Barta's bound for the XY model on a polyhedron of 16 triangles and 4 pentagons

For 16 spins 1/2, H = Σ (−SᵢˣSⱼˣ − SᵢʸSⱼʸ) over 34 bonds: the path 1–2–…–16, 1–8, 1–14, 2–5, 3–5, 3–12, 3–13, 4–6, 4–12, 5–7, 6–9, 6–10, 7–9, 8–14, 8–15, 9–15, 11–16, 12–16, 13–16, 14–16. Bound the lowest energy E with total Sᶻ = 0, and the step from E to the lowest energy with Sᶻ = 1.

Bounds are rounded outwards (lower ones down, upper ones up) unless marked “about”, and the stars' minima are rounded down. Errors and the step's range come from the printed bounds.

Every exchange element is −1/2, though the graph has odd loops, so E ≥ min Hψ/ψ for any ψ > 0 on the 12,870 configurations with 8 spins down. If a counts antiparallel bonds, ψ = 1 has Hψ/ψ = −0.5a. As a is at most 24 and averages 34×2×8×8/(16×15) = 272/15, −12 ≤ E ≤ −9.066.

Take ψ = tᵃ with t = 1.1. Exchanging an antiparallel bond's spins adds −½t^(the change in a) to the diagonal energy. The worst configuration at each a:
a | configurations | down spins of the worst | Hψ/ψ
24 | 70 | {2,4,6,8,9,11,13,14} | −½(2 + 12t⁻¹ + 8t⁻² + 2t⁻⁴) ≥ −10.444
23 | 264 | {2,4,6,8,9,11,12,14} | −½(3t + 4 + 6t⁻¹ + 7t⁻² + t⁻³ + 2t⁻⁴) ≥ −10.329
22 | 744 | {1,3,4,6,8,9,11,13} | −½(4t + 7 + 5t⁻¹ + 3t⁻² + t⁻³ + 2t⁻⁴) ≥ −10.272
21 | 1384 | {1,3,4,7,8,9,11,13} | −½(t³ + t² + 4t + 7 + 3t⁻¹ + 2t⁻² + 2t⁻³ + t⁻⁴) ≥ −10.254
20 | 1632 | {3,5,7,8,10,11,13,14} | −½(8t + 12) ≥ −10.400
19 | 1936 | {1,3,6,8,9,10,12,13} | −½(2t³ + 4t² + 3t + 5 + 5t⁻¹) ≥ −10.174
18 | 2056 | {1,3,4,7,8,9,11,12} | −½(2t⁴ + 2t³ + 2t² + 6t + 6) ≥ −10.306
17 | 1560 | {1,2,3,7,8,9,11,12} | −½(2t⁴ + 2t³ + 4t² + 6t + 3) ≥ −10.016
16 | 1240 | {1,2,3,8…12} | −½(4t⁴ + 4t² + 8t) ≥ −9.749
15 | 840 | {1,2,3,4,8,10,11,12} | −½(3t⁴ + 3t³ + 4t² + 3t + 2) ≥ −9.263
14 | 560 | {1,4,6…10,12} | −½(t⁵ + 2t⁴ + 3t³ + 4t² + 2t + 1 + t⁻²) ≥ −8.700
13 | 248 | {1…5,8,11,12} | −½(2t⁵ + 3t⁴ + 2t³ + 3t² + t + 1 + t⁻¹) ≥ −8.458
12 | 148 | {2,3,5,6,7,9,10,13} | −½(2t⁵ + 4t⁴ + 4t³ + 2t) ≥ −8.301
11 | 96 | {1…6,10,11} | −½(2t⁵ + 5t⁴ + 2t³ + t² + 1) ≥ −7.707
10 | 80 | {1…8} | −½(2t⁵ + 3t⁴ + 2t³ + 2t² + 1) ≥ −6.848
9 | 8 | {1,2,5…10} | −½(2t⁵ + 5t⁴ + 2t³) ≥ −6.602
8 | 4 | {2…7,9,10} | −½(4t⁵ + 4t⁴) ≥ −6.150
So E ≥ −10.444. Raising t worsens the row a = 20, and lowering it a = 24. Numerically, those values of a hold 17% and 2.4% of the true state's weight.

For comparison, a star of d bonds with Sᶻ = m has its lowest level at −Δ/4 − ½√((d+1)²/4 + (Δ² − 1)m²) if |m| ≤ (d − 1)/2, where Δ = 0 is the zz coupling. Its polarized states, at Δd/4, lie higher. H is half the sum of the stars of 3, 4 and 5 bonds around every site, with the minima −4/4, −½√(2.5² − 1×0.5²) and −6/4, so E ≥ ½(−4×1 − 4×1.225 − 8×1.5) = −10.45.

The eigenvector certifies −9.57923 ≤ E ≤ −9.57922. Barta's and Rayleigh's bounds, each optimized, with parameters counted after symmetry and errors relative to that upper end:
  tᵃ (1 parameter): −10.410 (8.7%) and −9.531 (0.50%)
  a factor per bond (6 parameters): −10.231 (6.8%) and −9.537 (0.44%)
  + pairs at distance 2 (14 parameters, 0.2 s): −9.753 (1.8%) and −9.5777 (0.016%)
  + all pairs (18 parameters, 0.1 s): −9.709 (1.4%) and −9.57824 (0.010%)
Rayleigh's best t is about 1.158, and at its unrounded value Barta's bound is about −11.2.

With 7 spins down, such functions give [−9.55, −9.42713]. So by them alone the step lies between −9.55 + 9.57824 = 0.02824 and −9.42713 + 9.709 = 0.28187. That sector's eigenvector certifies [−9.42803, −9.42802], and the two eigenvectors narrow the difference to [0.15119, 0.15121].